The mixture A₄B₃ in a two-dimensional trap, with Coulomb forces

Four bosons A of mass 2 and three bosons B of mass 3 move in ℝ², each with p²/2m + ½mx² (ħ = ω = 1). A pair at distance r has V = 0.9/r for AA, V = 0.3/r for AB and V = 0.1/r for BB. E is the ground-state energy.

Bounds, including those on the pairs' levels, are rounded outwards (lower ones down, upper ones up). The gap and its percentage come from the printed numbers.

The total mass is 8 + 9 = 17. Post's identity makes H − 1 a sum of pair terms ½wp² + ½kr² + V, with k = mm′/17 and w = (m + m′)²/(17mm′). Bazley's projection certifies their levels.
pair | number | k | w | √(wk) | first order | level ≥
AA | 6 | 4/17 | 4/17 | 0.2353 | 0.2353 + 1.5952 | 1.0636
AB | 12 | 6/17 | 25/102 | 0.2941 | 0.2941 + 0.5825 | 0.7168
BB | 3 | 9/17 | 4/17 | 0.3529 | 0.3529 + 0.2171 | 0.5444
So E ≥ 1 + 6 × 1.0636 + 12 × 0.7168 + 3 × 0.5444 = 17.6164.

The internal kinetic energy of A₄ and B₃ can be reshared, since any normalized mix of pᵢ − P/N, pⱼ − P′/N′ and two species' relative momentum is conjugate to r, with P and P′ their total momenta. A share s from N bosons of total mass M gives like pairs w = 4s/M, and n unlike pairs √w = Σ√(s(N − 1)²/Mn) + √((M + M′)²/17MM′n). A gives 0.51 (was 8/17) to AA and 0.49 (was 9/17) to AB; B gives 0.44 (was 8/17) to AB and 0.56 (was 9/17) to BB (0.54 s to optimize).
pair | w, rounded down | √(wk) | first order | level ≥
AA | 0.51 × 1/2 ≥ 0.25500 | 0.2449 | 0.2449 + 1.5635 | 1.0716
AB | [√(0.49 × 3/32) + √(0.44 × 1/27) + √(17/864)]² ≥ 0.23257 | 0.2865 | 0.2865 + 0.5902 | 0.7109
BB | 0.56 × 4/9 ≥ 0.24888 | 0.3630 | 0.3630 + 0.2141 | 0.5527
Now E ≥ 1 + 6 × 1.0716 + 12 × 0.7109 + 3 × 0.5527 = 17.6185.

From above take exp(−½Σar²), with a = −0.0072 for AA, 0.22 for AB and 0.42 for BB. A pair has ⟨r²⟩ = R and ⟨1/r⟩ = √(π/R), where R is its resistance in a network of conductances a. Modes within A have stiffness −4 × 0.0072 + 3 × 0.22 = 0.6312 and within B have stiffness 4 × 0.22 + 3 × 0.42 = 2.14. Energies are rounded up.
pair | R | (1/2)a(1/m + 1/m′) | (1/2)kR | ⟨V⟩ | all such pairs
AA | 2/0.6312 ≈ 3.1686 | −0.0036 | 0.3728 | 0.8962 | 7.5924
AB | (3/4)/0.6312 + (2/3)/2.14 + 1/2.640 ≈ 1.879 | 0.0917 | 0.3316 | 0.3880 | 9.7356
BB | 2/2.14 ≈ 0.9346 | 0.1400 | 0.2474 | 0.1834 | 1.7124
With the centre of mass, E ≤ 20.0404.

So 17.6185 ≤ E ≤ 20.0404. The gap 2.4219 is 23% of the trial state's Σ|⟨V⟩| = 10.6, and resharing gained little. Gaussians of the unrounded widths overshoot the reshared levels by totals of 1.4258 for AA, 0.8472 for AB and 0.0338 for BB, leaving 0.1151 for the trial state's extra kinetic energy and rounding.

Scaling every V gives:
V for AB | A's share to AB | Post | reshared | upper
0.06/r | 0.58 | 9.914 | 9.920 | 10.182
1.2/r | 0.52 | 35.497 | 35.498 | 45.209